A four-state model of the dipole moment μ_z of HGaO, bounded by hand

HGaO is linear, in the order H–Ga–O along z. It has Ga–H = 1.53 Å and Ga–O = 1.65 Å. Take the Coulomb Hamiltonian Ĥ of 8 electrons (32 more are frozen) in 8 orbitals: 9σ² 10σ² 4π⁴ of Hartree–Fock (RHF) in cc-pVDZ, and the span of their 4 most occupied MP2 natural virtuals. A is the dipole moment μ_z, Σqz over all charges q, about the centre of nuclear charge (in D).

Keep only the RHF determinant Φ and the normalized parts 4π² → 5π² of ĤΦ, 10σ → 11σ of AΦ and 10σ 4π → 11σ 5π of ĤΦ. In that order, rounding defines a finite model. With rows separated by semicolons, the energy above Φ's, in 0.01 Eh, is
H = [0, 30, 0, 21; 30, 152, 0, 25; 0, 0, 53, 22; 21, 25, 22, 147],
and A = −5.383 + 0.1B, with
B = [0, 0, 47, 0; 0, 62, 0, 0; 47, 0, 73, 38; 0, 0, 38, 104].
Enclose ⟨B⟩ in the lowest eigenvector ψ of H, whose eigenvalue is E₀. Bounds are rounded outwards.

The bounds on s² and 2sΔ, and the second proof's energy U, are rounded up before they are used. Widths and the percentage come from the printed numbers.

Without its first row and column, H has Gershgorin discs that start at 152 − 25 = 127, 53 − 22 = 31 and 147 − 25 − 22 = 100. By interlacing, its second eigenvalue is at least β = 31. The discs of B give −47 ≤ B ≤ 158. A trial vector with mean energy U and variance σ² is within an angle of ψ whose sine s obeys s² ≤ σ²/(σ² + (β − U)²). If B has mean b and variance Δ² in it, splitting ψ along and across it gives b − 2sΔ − s²(b + 47) ≤ ⟨B⟩ ≤ b + 2sΔ + s²(158 − b).

Φ itself has U = b = 0, σ² = 30² + 21² = 1341 and Δ² = 47² = 2209. So s² ≤ 1341/(1341 + 31²) ≈ 0.583, 2sΔ ≤ 71.8, and ⟨B⟩ lies in [−100, 164].

First-order perturbation theory gives (1, −30/152, 0/53, −21/147), and 20 times that rounds to v = (20, −4, 0, −3). Then v·v = 425, Hv = (−183, −83, −66, −121) and Bv = (0, −248, 826, −312), so U = −2965/425 ≈ −6.9765, σ² = 59375/425 − U² ≈ 91.035, b = 1928/425 ≈ 4.536 and Δ² = 841124/425 − b² ≈ 1959. So s² ≤ 91.035/(91.035 + 37.976²) ≈ 0.0594, 2sΔ ≤ 21.6, and ⟨B⟩ lies in [−21, 36].

Correcting each entry but the first by its residual over H_ii − U gives (20, −4 + 110.9/159, 66/60, −3 + 141.9/154), and 5 times that rounds to v = (100, −17, 6, −10). Then v·v = 10425, Hv = (−720, 166, 98, 337) and Bv = (282, −1054, 4758, −812), so U = −77604/10425 ≈ −7.44403, σ² = 669129/10425 − U² ≈ 8.7715, b = 82786/10425 ≈ 7.941 and Δ² = 24488348/10425 − b² ≈ 2286. So s² ≤ 8.7715/(8.7715 + 38.444²) ≈ 0.00590, 2sΔ ≤ 7.35, and ⟨B⟩ lies in [0, 17].

A second proof needs no gap. If H + λB − L is positive, its mean in ψ gives λ⟨B⟩ ≥ L − E₀ ≥ L − U, with U = −7.444 from the last v. Each L is just under the lowest eigenvalue of H + λB, found numerically, at the best of 12 round λ of each sign. For λ = 0.05 and L = −7.269 that matrix is [7.269, 30, 2.35, 21; 30, 162.369, 0, 25; 2.35, 0, 63.919, 23.9; 21, 25, 23.9, 159.469]. Eliminating from the last row up, exactly but shown rounded, leaves [4.5036, 26.7078, −0.7973; 26.7078, 158.4497, −3.7468; −0.7973, −3.7468, 60.337], then [4.493, 26.6583; 26.6583, 158.2171], and finally 4.493 − 26.6583²/158.2171 ≈ 0.001. All pivots are positive, so ⟨B⟩ ≥ (−7.269 + 7.444)/0.05 = 3.5.

For λ = −0.05 and L = −7.93 that matrix is [7.93, 30, −2.35, 21; 30, 156.83, 0, 25; −2.35, 0, 57.28, 20.1; 21, 25, 20.1, 149.73]. Eliminating from the last row up, exactly but shown rounded, leaves [4.9847, 26.4937, −5.1691; 26.4937, 152.6558, −3.356; −5.1691, −3.356, 54.5817], then [4.4952, 26.1759; 26.1759, 152.4495], and finally 4.4952 − 26.1759²/152.4495 ≈ 0.0007. All pivots are positive, so ⟨B⟩ ≤ (−7.93 + 7.444)/(−0.05) = 9.72.

The second proof's interval is 2.7 times narrower than the first proof's best. Together they put ⟨B⟩ in [3.5, 9.72], and this model's ⟨A⟩ in [−5.033, −4.411] D. Diagonalization (uncertified) gives E₀ = −7.505, a second eigenvalue of 48.0 against β = 31, and ⟨B⟩ = 6.540, of whose size the width is 95%. With all ¹A₁ states of these orbitals, ⟨A⟩ would be −4.79; the bounds cover neither the truncation nor the rounding.